A lower bound from overlapping impurity models for a C₁₆H₁₂ non-Kekulé diradical with three hexagons in the Hubbard model

The molecule is C₁₆H₁₂, with the SMILES [CH2]C(=C)c1cc2c3c(cccc3c1)[CH]C=C2. Its 16 carbons, numbered in that order, have one π orbital each, and the 18 bonds are 1–2–3, 4–5–…–13, 14–15–16, 2–4, 4–13, 6–16, 7–12 and 8–14. The Hamiltonian is H = −t Σ hᵢⱼ + U Σ nᵢ↑nᵢ↓, where hᵢⱼ = Σσ (c†ᵢσ cⱼσ + h.c.) hops along a bond. Here t = 1 and U = 1, so energies are in units of t.

We bound E₀, the lowest energy of this finite lattice model with 16 π electrons, by writing H as small impurity models plus free electrons.

Bounds are rounded outwards (lower ones down, upper ones up). Gaps and their percentages come from the printed numbers.

The Hückel levels are ±2.479, ±2, ±1.732, ±1.477, ±1 (twice), ±0.819 and 0 (twice), so 16 free electrons leave an open shell, with two in the two orbitals at 0. The best determinant found, which breaks spin symmetry with |n↑ − n↓| up to 0.57, gives −17.211 and a matrix-product state of bond dimension 320 gives E₀ ≤ −17.442. The difference, 0.231, serves as the correlation energy.

Let P be the spin-summed density matrix of free electrons at a temperature τ. For τ = 0.2, the best of seven tried for single atoms, the chemical potential is 0.00 and the occupations, each rounded from its full value, are over 1.99 (×4), 1.99 (×2), 1.97, 1.00 (×2), 0.03, 0.01 (×2) and under 0.01 (×4). In P, atom i is tied to just one other orbital, its bath fᵢ ∝ Σ Pᵢⱼcⱼ over j ≠ i. Since n↑n↓ = 0.5(n − 1)² + 0.5(n − 1), we take from H, for each atom, the two-orbital piece 0.5(nᵢ − 1)² − vΣσ(c†ᵢσfᵢσ + h.c.), with fᵢ normalized. What remains has no interaction, and the lowest energies of all the parts add up to a lower bound, although the fᵢ overlap. A piece's lowest energy is 0.25 − √(0.0625 + 4v²). Below, fᵢ is row i of 100P, rounded and without its smallest entries, for the first of the equivalent atoms; v is tuned; and the slack is the piece's mean in the symmetry-averaged trial state less its bound.

atoms | fᵢ ∝ | v | energy ≥ | slack
1, 3 | 66c₂ − 15c₅ − 15c₁₃ + 8c₇ + 4c₁₁ + 4c₁₆ − 3c₉ − 3c₁₄ | 0.12 | −0.0966 | 0.075
2 | 66c₁ + 66c₃ + 36c₄ − 4c₆ − 4c₁₂ | 0.95 | −1.6664 | 0.022
4 | 62c₅ + 62c₁₃ + 36c₂ − 21c₇ − 11c₁₁ − 11c₁₆ + 8c₉ + 8c₁₄ | 0.56 | −0.8976 | 0.014
5, 13 | 62c₄ + 56c₆ − 22c₁₂ − 15c₁ − 15c₃ − 12c₁₅ + 9c₁₀ − 3c₈ | 0.28 | −0.3633 | 0.067
6, 12 | 56c₅ + 55c₁₆ + 52c₇ − 23c₁₄ − 22c₁₃ − 4c₂ − 3c₁₁ | 0.77 | −1.3102 | 0.012
7 | 53c₈ + 52c₆ + 52c₁₂ − 23c₁₀ − 23c₁₅ − 21c₄ + 8c₁ + 8c₃ | 0.38 | −0.5501 | 0.022
8 | 55c₉ + 55c₁₄ + 53c₇ − 23c₁₁ − 23c₁₆ − 3c₅ − 3c₁₃ | 0.8 | −1.3695 | 0.011
9, 14 | 67c₁₀ + 55c₈ − 23c₁₂ − 12c₁₅ + 8c₄ − 3c₁ − 3c₃ | 0.25 | −0.3091 | 0.067
10, 15 | 67c₉ + 67c₁₁ − 23c₇ − 12c₁₃ − 12c₁₄ + 9c₅ + 9c₁₆ | 0.62 | −1.0150 | 0.010
11, 16 | 67c₁₀ + 55c₁₂ − 23c₈ − 11c₄ + 9c₁₅ + 4c₁ + 4c₃ − 3c₆ | 0.26 | −0.3270 | 0.067

The 16 pieces add up to at least −11.326. H's one-body matrix less theirs has eigenvalues e = ±1.399, ±0.892, ±0.761, ±0.381, ±0.005 (twice), ±0.003 and 0 (twice), and the remainder is Σ e(n − 1) over those orbitals. With 16 electrons Σ e(n − 1) is at least −6.893, so E₀ ≥ −6.893 − 11.326 = −18.219. The 16 pieces' slacks add up to 0.665, which is 86% of the 0.777 between this and the upper bound.

With P unrounded, τ sets how far the baths reach. A piece can also be a bond with its baths (orthogonalized to it and each other), any one-body terms and tuned shares of U. Each bound is found and verified in about 0.1 s for atoms and 0.8 s for bonds, and gaps are shares of the correlation energy.

τ | neighbours' share of Σ Pᵢⱼ², i ≠ j | E₀ ≥ from 16 atoms | gap | E₀ ≥ from 18 bonds | gap
0.1 | 89% | −18.181 | 320% | −17.767 | 141%
0.2 | 90% | −18.179 | 319% | −17.765 | 140%
0.3 | 91% | −18.189 | 323% | −17.763 | 139%
0.5 | 95% | −18.287 | 366% | −17.796 | 153%
0.7 | 97% | −18.429 | 427% | −17.843 | 174%
1 | 99% | −18.580 | 493% | −17.893 | 195%
2 | 99.9% | −18.760 | 571% | −17.954 | 222%

Without baths, the bounds and gaps are −21.016 (1547%) for atoms, −20.119 (1159%) for bonds, −19.025 (685%) for triples and −18.179 (319%) for connected sets of four. At best, −17.763 ≤ E₀ ≤ −17.442. At other U, the best of those temperatures give:

U | best determinant | E₀ ≤ | τ | E₀ ≥ from atoms | gap | τ | E₀ ≥ from bonds | gap
2 | −13.543 | −14.405 | 0.3 | −15.865 | 169% | 0.7 | −15.023 | 72%
4 | −8.282 | −9.928 | 1 | −12.399 | 150% | 1 | −10.845 | 56%
8 | −4.401 | −5.618 | 2 | −8.077 | 202% | 2 | −6.428 | 67%